Sharing out the kinetic energy in HeH₇⁸⁺ as a centred heptagon

Nucleus 1 (charge 2) is at (0,0,0); nuclei 2–8 (charge 1) are at height z = 0, 2.5 from the z axis, at azimuths 0°, 360/7°, …, 2160/7°. They are held fixed. An electron in ℝ³, at distances r₁, …, r₈ from them, has H = −½Δ − 2/r₁ − 1/r₂ − … − 1/r₈ in atomic units. How well do fragments of fewer than 8 nuclei bound its ground energy E from below?

Bounds are rounded outwards (lower ones down, upper ones up). Gaps, and the percentages of them closed, come from the printed bounds.

The point group D₇h makes the sites within {2–8} equivalent. The distances are
site | to 1 | to 2 | to 3 | to 4 | to 5 | to 6 | to 7 | to 8
1 | 0 | 2.5 | 2.5 | 2.5 | 2.5 | 2.5 | 2.5 | 2.5
2 | 2.5 | 0 | 2.17 | 3.91 | 4.87 | 4.87 | 3.91 | 2.17

If H is an average of Hamiltonians with charges on fewer sites, E is at least the average of their ground energies, since H's ground state is a trial state for each of these fragments. If each fragment's weight is shared among its images under D₇h, it's enough to match the total charges 2 on {1} and 7 on {2–8}. Single atoms do best with charge 9 each and the weights 2/9 and 7/9, which gives E ≥ −40.5. For more sites, a search with linear programs picks weights, and charges in steps of 0.5. Beyond pairs it skips some sets of sites, favouring the most spread out. Pairs are certified in spheroidal coordinates, larger fragments by Birman–Schwinger.

With nearest-neighbour pairs:
−½Δ − 4.5/r₁ − 4.5/r₂ (sites 2.5 apart) ≥ −11.94, weight 4/9
−½Δ − 4.5/r₂ − 4.5/r₃ (sites 2.17 apart) ≥ −12.22, weight 5/9
The charges add up: (4/9)(4.5) = 2 on {1}; (4/9)(4.5) + (5/9)(9) = 7 on {2–8}. So E ≥ −(4/9)(11.94) − (5/9)(12.22) ≥ −12.10.

With all pairs:
−½Δ − 4.5/r₁ − 4.5/r₂ (sites 2.5 apart) ≥ −11.94, weight 4/9
−½Δ − 4.5/r₂ − 4.5/r₅ (sites 4.87 apart) ≥ −11.05, weight 5/9
The charges add up: (4/9)(4.5) = 2 on {1}; (4/9)(4.5) + (5/9)(9) = 7 on {2–8}. So E ≥ −(4/9)(11.94) − (5/9)(11.05) ≥ −11.45.

With triples:
−½Δ − 3/r₁ − 3/r₂ − 3/r₅ (sites 2.5, 2.5, 4.87 apart) ≥ −6.95, weight 2/3
−½Δ − 3/r₂ − 3/r₄ − 3/r₆ (sites 3.91, 4.87, 3.91 apart) ≥ −6.15, weight 1/3
The charges add up: (2/3)(3) = 2 on {1}; (2/3)(6) + (1/3)(9) = 7 on {2–8}. So E ≥ −(2/3)(6.95) − (1/3)(6.15) ≥ −6.69.

With quadruples:
−½Δ − 1.5/r₁ − 2/r₂ − 2/r₄ − 2/r₆ (sites 2.5, 2.5, 2.5, 3.91, 4.87, 3.91 apart) ≥ −3.75, weight 6/17
−½Δ − 2.5/r₁ − 2.5/r₂ − 2.5/r₄ − 2.5/r₆ ≥ −6.18, weight 10/17
−½Δ − 2/r₂ − 2/r₃ − 2/r₅ − 2/r₆ (sites 2.17, 4.87, 4.87, 3.91, 4.87, 2.17 apart) ≥ −4.00, weight 1/17
The charges add up: (6/17)(1.5) + (10/17)(2.5) = 2 on {1}; (6/17)(6) + (10/17)(7.5) + (1/17)(8) = 7 on {2–8}. So E ≥ −(6/17)(3.75) − (10/17)(6.18) − (1/17)(4.00) ≥ −5.20.

All 8 nuclei together, with 20 Sturmian shells each, give −4.813 ≤ E ≤ −4.793 in 2.0 s. Gaps are measured from −4.793.
fragments | site sets tried | lower | gap/(−E) | previous gap closed | added time
atoms | 2 | −40.5 | 745% | – | –
nearest-neighbour pairs | 2 | −12.10 | 152% | 80% | 90 ms
all pairs | 4 | −11.45 | 139% | 9% | 0.1 s
triples | 6 | −6.69 | 40% | 72% | 6.7 s
quadruples | 6 | −5.20 | 8.5% | 79% | 17 s

By weight, the chosen pairs are 3.82 apart, against 3.36 over all 28 pairs. Searching again without one pair and its equivalents takes −11.45 to −15.85 for {1,2} and −11.58 for {2,5}. The pair bound lets each fragment choose its own state, with these uncertified moments:
state | ⟨−½Δ⟩ | ⟨1/r⟩ at 1 | ⟨1/r⟩ at 2–8
{1,2}, charges 4.5, 4.5 | 10.1 | 2.45 | 2.45
{2,5}, charges 4.5, 4.5 | 10.1 | – | 2.35
all 8 | 2.0 | 1.99 | 0.402
On average they pay 10.1 of kinetic energy for 21.6 of attraction, where the real state pays 2.0 for 6.8.

The nuclei repel by at least 12.05, so the −12.10 from nearest-neighbour pairs, unlike the atoms' bound, puts this geometry above −2, the energy of He⁺ and 7 distant bare nuclei.